Certified bond orders and spin densities of a seven-site cluster with 13 bonds in the Hubbard model

The seven sites have one orbital each, and the 13 bonds are 1–2–3–4–5–6, 1–3, 1–4, 2–4, 2–5, 2–6, 2–7, 4–6 and 4–7. The Hamiltonian is H = −t Σ hᵢⱼ + U Σ nᵢ↑nᵢ↓, where hᵢⱼ = Σσ (c†ᵢσ cⱼσ + h.c.) hops along a bond. Here t = −1 and U = 8, so energies are in units of |t|.

Consider the lowest state of this finite lattice model with seven electrons and total spin S = Sᶻ = 1/2, or the equal mixture if there are several. We bound its expectation values of 12 local operators X, such as h₂₄, Sᶻ₇, n₇↑n₇↓ and S₂·S₇. A bond's order is ⟨hᵢⱼ⟩/2.

Bounds are rounded outwards (lower ones down, upper ones up, after a tiny safety margin that can shift even round values). Ratios and percentages come from the printed numbers.

The one-electron levels are −2.297, −1 (three times), 0.213, 1 and 4.084, so seven free electrons leave an open shell, with five in the three orbitals at −1. A Lanczos vector of spin 1/2 over 1225 determinants shows that the lowest doublet has ⟨H⟩ ≤ −2.7100, against −2.2764 for the best determinant found, a correlation energy of 0.4336. So that doublet's ⟨X⟩ lies between the least and greatest values over all moments that obey its ceiling on ⟨H⟩, make ⟨A†B⟩ a positive semidefinite matrix, and have ⟨A†Z⟩ = 0 for Z = Σnᵢ − 7 and the total Sᶻ − 1/2 and S⁺. They are also invariant under the 16 permutations of the sites that preserve H. A and B run over 1, cᵢσ, nᵢ, nᵢ↑nᵢ↓, cᵢ↑cᵢ↓ and the spins Sᵢ and the families below, together with adjoints, spin-rotated images and i ↔ j.

level | added | moments | ⟨H⟩ ≥ | room under the ceiling | room/correlation energy | seconds for all X
1 | nᵢ↓cᵢ↑ on the 7 sites | 108 | −4.2651 | 1.5551 | 359% | 1.8
2 | Sᶻᵢcⱼ↑ + S⁻ᵢcⱼ↓ on the 13 bonds; Sᶻᵢcₖ↑ + S⁻ᵢcₖ↓ on the 8 pairs i, k two bonds apart | 383 | −2.9175 | 0.2075 | 48% | 7.5
3 | S⁺ᵢcⱼ↓ on the 13 bonds; Sᶻᵢ(nⱼ↓ − ½)cⱼ↑ + S⁻ᵢ(nⱼ↑ − ½)cⱼ↓ on the 13 bonds; nᵢcⱼ↑ on the 13 bonds; c†c and cc on all 21 pairs (the D, Q and G conditions) | 1239 | −2.7840 | 0.0740 | 17% | 310
4 | stationarity conditions, ⟨[H, A†B]⟩ = 0, true of any eigenstate, for A and B of the form cᵢ↑ or nᵢ↓cᵢ↑ | 1245 | −2.7789 | 0.0689 | 16% | 300

Each end of each interval on ⟨X⟩ has its own verified certificate.

X | level 1 | level 2 | level 3 | level 4 | symmetry-averaged trial state
h₁₂ | [−0.71, −0.08] | [−0.51, −0.20] | [−0.451, −0.254] | [−0.414, −0.265] | −0.371
h₁₃ | [−1.54, 0.41] | [−1.11, −0.25] | [−0.882, −0.333] | [−0.826, −0.426] | −0.466
h₂₄ | [−1.55, 0.87] | [−0.58, 0.16] | [−0.287, 0.047] | [−0.253, 0.011] | −0.033
h₂₇ | [−1.24, 0.39] | [−0.88, −0.16] | [−0.727, −0.285] | [−0.648, −0.345] | −0.503
h₂₄ − h₂₇ | [−1.45, 1.55] | [−0.18, 0.85] | [0.139, 0.689] | [0.195, 0.590] | 0.470
Sᶻ₁ | [−0.11, 0.30] | [−0.07, 0.22] | [0.013, 0.170] | [0.016, 0.169] | 0.131
Sᶻ₂ | [−0.25, 0.36] | [−0.16, 0.34] | [−0.153, 0.215] | [−0.149, 0.205] | −0.146
Sᶻ₇ | [−0.26, 0.51] | [−0.16, 0.50] | [−0.067, 0.454] | [−0.057, 0.448] | 0.268
n₂↑n₂↓ | [−0.01, 0.28] | [0.010, 0.105] | [0.0214, 0.0709] | [0.0299, 0.0578] | 0.0440
n₇↑n₇↓ | [−0.01, 0.37] | [0.000, 0.125] | [0.007, 0.078] | [0.021, 0.052] | 0.033
S₂·S₄ | [−0.75, 0.75] | [−0.32, 0.23] | [−0.039, 0.214] | [−0.026, 0.206] | 0.199
S₂·S₇ | [−0.75, 0.75] | [−0.48, 0.09] | [−0.459, −0.116] | [−0.451, −0.129] | −0.363

Level 3 proves that ⟨h₂₄⟩ > ⟨h₂₇⟩. No level proves that the spin density on site 2 is negative, as in the trial state. Subtracting level 4's intervals of h₂₄ and h₂₇ would give [0.092, 0.659], 1.44 times as wide as bounding the difference itself. Stationarity narrows the intervals by 3% for Sᶻ₁ up to 56% for n₇↑n₇↓.

A worse trial state raises the ceiling. At level 3 the interval for h₂₇ then grows like this:

ceiling raised by | room | interval | width/√room
0 | 0.0740 | [−0.727, −0.285] | 1.6
0.07 | 0.1440 | [−0.812, −0.198] | 1.6
0.2 | 0.2740 | [−0.922, −0.086] | 1.6
1 | 1.0740 | [−1.211, 0.243] | 1.4

From the first row to the third, the width goes as the room to the power 0.49, near the ½ expected if the least energy at fixed ⟨X⟩ is quadratic in ⟨X⟩.